Stretching zero-point energy of FBeBr

Consider the 2 bonds of FBeBr, leaving out all other motion: 1 is Be–F (1.374 Å, a = 1.93 Å⁻¹); 2 is Be–Br (1.964 Å, a = 1.4 Å⁻¹). With Δrᵢ a bond's extension and aᵢ its Morse parameter, let xᵢ = aᵢΔrᵢ ∈ ℝ, pᵢ = −i∂/∂xᵢ and yᵢ = 1 − exp(−xᵢ). Wilson's kinetic matrix and B3LYP/def2-TZVPP force constants, rounded and without couplings under 0.4%, give symmetric matrices g and f. In cm⁻¹, H = p·gp + y·fy, with

p·gp = 10.27p₁² + 4.085p₂² − 10.11p₁p₂,
y·fy = 37950y₁² + 32210y₂² + 2569y₁y₂.

Bound its lowest eigenvalue E. All claims are about this model, not about experiment.

Bounds, including any figure marked "at least" or "at most", are rounded outwards (lower ones down, upper ones up); within lower bounds, ε and d·η/2 are rounded up, and the bonds' energies down, while the full N is shrunk slightly. The percentages below come from the printed numbers.

Uncoupled, each bond would be a Morse oscillator with energy √(gᵢᵢfᵢᵢ) − gᵢᵢ/4, in all 621.729 + 361.715 = 983.444. Since |2gᵢⱼpᵢpⱼ| ≤ ε(gᵢᵢpᵢ² + gⱼⱼpⱼ²) for ε = |gᵢⱼ|/√(gᵢᵢgⱼⱼ), and likewise for f, paying for the cross terms leaves the shares (0.219, 0.219) of the gᵢᵢ and (0.963, 0.963) of the fᵢᵢ. So E ≥ 286.13 + 166.35 = 452.48, and with one quantum in bond 2 the next level is at least 783.86.

Completing a square with any vector field F(x) gives p·gp ≥ div F − F·g⁻¹F. Take F = N(y − η) for a matrix N with diagonal d, so that div F = Σdᵢ(1 − yᵢ), and put η = f⁻¹d/2. What remains is a quadratic form, and

E ≥ tr N − d·η/2 whenever f − Nᵀg⁻¹N ⪰ 0.

For N = diag(338.8, 141.9) that matrix has the pivots 9360, 28.0, and E ≥ 480.7 − 0.89. The choice N = √(gf) makes the matrix vanish. Its trace is half the sum of the harmonic frequencies 414.8, 1364.3, which before their rounding is at least 889.56. It has d = (589.89, 299.67) and η = (0.00762, 0.00435), whose unrounded values give d·η/2 ≤ 2.91. A rounded version that passes the test exactly is N = [589.88, −168.2; −209.75, 299.66], which gives 886.63.

From above, take the product of exp(−bᵢ(1 − mᵢ)xᵢ + bᵢyᵢ), with b = (60.79, 88.8) and means ⟨y⟩ = m = (0.00805, 0.00531). Its energy is 490.05 (kinetic) + 490.03 (variances) + 3.48 (m·fm). Ritz's method multiplies it by polynomials in y. Each distance below is to the best opposite bound, 886.65 or 886.92, relative to the anharmonic correction 2.91.

method | bound | distance | time
N diagonal | ≥ 479.81 | 14000% | 20 ms
N full (4 entries) | ≥ 886.65 | 9.3% | 2 ms
degree 0 (1 function) | ≤ 983.6 | 3330% | 10 ms
degree 2 (6 functions) | ≤ 900.7 | 483% | 20 ms
degree 4 (15 functions) | ≤ 889.4 | 95% | 10 ms
degree 6 (28 functions) | ≤ 887.42 | 26% | 10 ms
degree 8 (45 functions) | ≤ 887.02 | 13% | 10 ms
degree 12 (91 functions) | ≤ 886.92 | 9.3% | 20 ms
degree 16 (153 functions) | ≤ 886.92 | 9.3% | 20 ms

Temple's inequality cannot start, since 783.86 is 103 below the trial energy. So 886.65 ≤ E ≤ 886.92 for FBeBr, and the uncoupled value is too high by at least 96.

Relative to the diagonal, bonds 1 and 2 are coupled by −0.780 in g and 0.037 in f, and their y's have correlation −0.476 in the Ritz state. Ignoring it costs at most 410 from below (N diagonal) and at most 97 from above (a product).

Gaps and ratios use the printed bounds unless stated. Intermediate decimals and uncertified values are each rounded from full precision. The final lower bound is that of the full N, kept to eight decimals. The rounded N that is printed proves less.